Sturmian bounds for H₆⁵⁺ as an octahedron

Nuclei 1–6 (charge 1) are 4 from the origin along ±x, ±y and ±z. They are held fixed. An electron in ℝ³, at distances r₁, …, r₆ from them, has H = −½Δ − 1/r₁ − … − 1/r₆ in atomic units. We enclose its ground energy E.

Bounds are rounded outwards (lower ones down, upper ones up). Gaps come from the printed bounds.

The point group Oh makes all 6 sites equivalent. The table gives the distances Rᵢⱼ, the potential of the other charges Zⱼ, and ⟨H⟩ (rounded up) in each nucleus's own 1s orbital. Distances, overlaps and matrices are shown rounded, but used unrounded.
site | to 1 | to 2 | to 3 | to 4 | to 5 | to 6 | Σ Zⱼ/Rᵢⱼ | 1s energy
1 | 0 | 5.66 | 5.66 | 5.66 | 5.66 | 8 | 0.832 | −1.33
Site 1 gives E ≤ −1.33, and merging all 6 units of charge gives E ≥ −18.

In the inner product of −½Δ + k²/2, k/rᵢ = Σₙ Pᵢₙ/n, where Pᵢₙ projects on the n² Sturmians of shell n about site i (hydrogen orbitals, all with exponent k). So H ≥ −k²/2 exactly when K = Σ ZᵢPᵢₙ/n is at most k (Birman–Schwinger). Past shell N, replacing 1/n by 1/(N+1) raises K and gives a lower bound on E, while replacing it by 0 gives an upper bound. As Σₙ Pᵢₙ = 1, either leaves a finite matrix.

For N = 1, K ≤ 3 + ½Σ ZᵢPᵢ₁, and that sum's nonzero eigenvalues are those of Mᵢⱼ = S(Rᵢⱼ)Zⱼ, with the overlap S(R) = (1+kR)e^(−kR). For a positive v, the top one lies between the least and greatest (Mv)ᵢ/vᵢ (Collatz–Wielandt). At k = 3.55, S(5.66) = 4.0×10⁻⁸ and the rest are under 0.0005. Each row sums to 1 + 4×4.0×10⁻⁸ + …, which unrounded is at most 1.001. So K ≤ 3 + 1.001/2 ≤ 3.55, and E ≥ −6.30125.
For the upper bound, K ≥ Σ ZᵢPᵢ₁. At k = 1.05, S(5.66) = 0.018 and S(8) = 0.0021. Each row sums to 1 + 4×0.018 + 0.0021, which unrounded is at least 1.075. So K reaches 1.075 ≥ 1.05, and E ≤ −0.55125.

For N = 2, K ≤ 2 + Σ Zᵢ(2Pᵢ₁/3 + Pᵢ₂/6). The ground state is positive, hence symmetric, which leaves 3 functions: the 1s, the 2s and the 2p that points away from the centroid, each summed over equivalent sites and divided by the root of their number. With w = kR, overlaps along a bond are e^(−w) times −2w²/3 (1s, 2s), 1+w−2w²/3+w³/3 (2s, 2s), 2w(1+w)/3 (1s, facing 2p), w(1+w−w²)/3 (2s, facing 2p), 1+w−w³/3 (parallel 2pσ) and 1+w+w²/3 (2pπ). At k = 2.7, let G be the Gram matrix, and d be 2.7 − 2 divided by 2Zᵢ/3 or Zᵢ/6. Then G ≤ diag(d) proves K ≤ k.
G | 1s | 2s | 2p | d
1s | 1.000 | −0.0001 | −0.0001 | 1.05
2s | −0.0001 | 1.001 | 0.001 | 4.2
2p | −0.0001 | 0.001 | 1.001 | 4.2
diag(d) − G has the positive pivots 0.0500, 3.20 and 3.20, so E ≥ −3.645.

More shells, with k tuned, give these bounds in interval arithmetic. Only functions invariant under Oh are needed, as the ground state is positive.
N | functions | tail 6/(N+1) | lower | upper | gap/(−E) | time
1 | 1 | 3 | −6.13 | −0.57 | 390% | 8 ms
2 | 3 | 2 | −3.56 | −0.65 | 204% | 7 ms
3 | 6 | 3/2 | −2.54 | −0.86 | 118% | 8 ms
4 | 10 | 6/5 | −2.01 | −1.09 | 65% | 8 ms
6 | 24 | 6/7 | −1.56 | −1.34 | 15% | 10 ms
8 | 46 | 2/3 | −1.466 | −1.389 | 5.4% | 20 ms
12 | 124 | 6/13 | −1.438 | −1.417 | 1.5% | 40 ms
16 | 260 | 6/17 | −1.4327 | −1.4233 | 0.66% | 0.1 s
20 | 470 | 2/7 | −1.4309 | −1.4259 | 0.35% | 0.5 s
From N = 12 to 20 the gap falls like N^−2.8. The upper bound passes site 1's −1.33 by N = 6. An uncertified Ritz calculation in 294 Gaussians gives −1.4288.

A cut only misprices the weight beyond it. Here, uncertified, are the N = 20 trial state's weights ⟨Pᵢₙ⟩ in percent, the Gaussians' ⟨1/rᵢ⟩ = −∂E/∂Zᵢ, and the same derivative of the N = 2 lower bound.
site | n=1 | 2 | 3 | 4 | 5 | 6 | 7 | n>7 | ⟨1/rᵢ⟩ | at N=2
1 | 8.9 | 6.2 | 8.4 | 15.1 | 20.7 | 16.8 | 7.6 | 16.3 | 0.285 | 1.19
So ⟨−½Δ⟩ ≈ −1.429 + 6×0.285 ≈ 0.28.

Multiplying every length by t, at N = 20, with the nuclear repulsion U ≥ 2.496/t:
t | E | gap/(−E) | E + U at least
0.25 | [−4.44093, −4.44022] | 0.016% | 5.54
0.5 | [−2.5505, −2.5493] | 0.047% | 2.44
0.75 | [−1.8143, −1.8120] | 0.13% | 1.51
1 | [−1.4309, −1.4259] | 0.35% | 1.06
1.25 | [−1.210, −1.198] | 1.0% | 0.786
1.5 | [−1.078, −1.057] | 2.0% | 0.586
2 | [−0.937, −0.894] | 4.8% | 0.311